Free energy of a sixteen-vertex model on the square lattice

Each edge of the infinite square lattice is empty (0) or carries a bond (1). A vertex has Boltzmann weight 1 with no bond, one bond, two bonds at a right angle, three bonds or four bonds; 3 with two bonds in line. Bound κ = lim Z^(1/N), where Z sums these weights on a rectangle of N vertices, with the outgoing edges free. The free energy per vertex is −kT ln κ.

Bounds are rounded outwards (lower ones down, upper ones up), and the gaps between them come from the printed numbers.

Let λₙ and μₙ be the growth factors of Z per row on an open strip and on a cylinder, with rows of n vertices. Building Z column by column instead uses a matrix S that is symmetric, because the weights are mirror symmetric. Rayleigh's principle for S, with half of a strip as trial vector, gives κ^(n−m) ≥ λₙ/λₘ for even m < n, and tr Sⁿ gives κⁿ ≤ μₙ for even n (Calkin–Wilf).

Each growth factor is the top eigenvalue of a transfer matrix T, in which a row stands for the n edges that lead to the next. Rows equivalent under spatial symmetry or exchanging 0 with 1 form one class. Entry (i, j) sums the weights of all rows of class j that can follow one of class i.

With no vertices a row is one free edge, so λ₀ = 2.
Strip of 1, on 0 alone: λ₁ = 10.
Strip of 2, on 00, 01: T = [28 24; 24 24], so λ₂ = 26 + 2√145 ≈ 50.083.
Cylinder of 2, joined both ways round, on 00, 01: T = [16 12; 12 12], so μ₂ = 14 + 2√37 ≈ 26.166.
Strip of 3, on 000, 001, 010: T = [84 128 60; 64 128 56; 60 112 60] maps (33, 30, 28) to (8292, 7520, 7020), so 7520/30 ≤ λ₃ ≤ 8292/33. Numerically, λ₃ ≈ 250.86.
Cylinder of 3, on 000, 001: T = [48 96; 32 88], so μ₃ = 68 + 4√217 ≈ 126.92.
Strip of 4, on 0000, 0001, 0010, 0011, 0101, 0110: T = [264 368 336 160 144 152; 184 360 288 168 144 152; 168 288 312 152 136 144; 160 336 304 200 136 144; 144 288 272 136 152 128; 152 304 288 144 128 168] maps (17, 15, 14, 15, 13, 14) to (21112, 19080, 17608, 18800, 16384, 17352), so 17352/14 ≤ λ₄ ≤ 19080/15. Numerically, λ₄ ≈ 1256.5.
Cylinder of 4, on 0000, 0001, 0011, 0101: T = [152 368 160 72; 92 312 152 68; 80 304 160 64; 72 272 128 72] maps (48, 39, 38, 34) to (30176, 24672, 23952, 21376), so 30176/48 ≤ μ₄ ≤ 24672/39. Numerically, μ₄ ≈ 630.99.
Strip of 5, on 00000, 00001, 00010, 00011, 00100, 00101, 00110, 01001, 01010, 01110: T = [856 1120 1008 864 496 768 800 768 360 416; 560 1080 784 904 384 776 752 760 336 448; 504 784 912 832 368 672 768 720 360 352; 432 904 832 1128 368 776 816 712 336 384; 496 768 736 736 536 768 816 672 320 360; 384 776 672 776 384 776 672 680 336 336; 400 752 768 816 408 672 864 704 320 408; 384 760 720 712 336 680 704 792 304 336; 360 672 720 672 320 672 640 608 392 352; 416 896 704 768 360 672 816 672 352 520] maps (46, 42, 38, 41, 38, 35, 37, 35, 33, 38) to (290040, 262264, 241256, 257640, 238416, 221880, 234320, 219272, 206648, 237296), so 262264/42 ≤ λ₅ ≤ 241256/38. Numerically, λ₅ ≈ 6293.6.
Cylinder of 6, on 000000, 000001, 000011, 000101, 000111, 001001, 001011, 010101: T = [1648 5328 3744 3312 1632 1632 2880 432; 888 3824 3312 2912 1576 1432 2736 408; 624 3312 3520 2800 1808 1344 2784 384; 552 2912 2800 2672 1416 1240 2512 424; 544 3152 3616 2832 1952 1264 2752 400; 544 2864 2688 2480 1264 1424 2656 352; 480 2736 2784 2512 1376 1328 2624 368; 432 2448 2304 2544 1200 1056 2208 480] maps (42, 34, 33, 29, 33, 28, 28, 25) to (660960, 539968, 521024, 454464, 518336, 445600, 443168, 394176), so 454464/29 ≤ μ₆ ≤ 445600/28. Numerically, μ₆ ≈ 15794.

Each eigenvalue lies between a Rayleigh quotient and the largest ratio (Tv)ᵢ/vᵢ of a positive vector (Collatz–Wielandt), and what follows uses those enclosures unrounded, or the exact values. The table skips some odd n, takes the best m, and gives the least gap so far in ln κ over the estimated entropy, Δ ≈ 1.27 per vertex.
n | m | κ ≥ | κ ≤ | gap/Δ | time
1 | 0 | 5.0000 | – | – | <0.01 s
2 | 0 | 5.0041 | 5.1153 | 1.7% | <0.01 s
3 | 2 | 5.0088 | – | 1.7% | <0.01 s
4 | 2 | 5.0088 | 5.0120 | 0.050% | <0.01 s
5 | 4 | 5.0088 | – | 0.050% | <0.01 s
6 | 4 | 5.00883 | 5.00898 | 0.0024% | <0.01 s
8 | 6 | 5.0088360 | 5.0088442 | 0.00013% | <0.01 s
10 | 8 | 5.00883606 | 5.00883659 | 8.3×10⁻⁶% | <0.01 s
12 | 10 | 5.008836069 | 5.008836105 | 5.7×10⁻⁷% | 0.04 s

Altogether 1.6112035665 ≤ ln κ ≤ 1.6112035738. With all weights raised to the powers 1 ∓ 0.0002, μ₁₂ gives κ ≤ 5.008496139 and κ ≤ 5.009176154. As ln κ is convex in that power, chords to κ ≥ 5.008836069 bound its slope, the mean log weight per vertex: 0.33934 ≤ ⟨ln w⟩ ≤ 0.33948. So the entropy has 1.27172 ≤ ln κ − ⟨ln w⟩ ≤ 1.27187.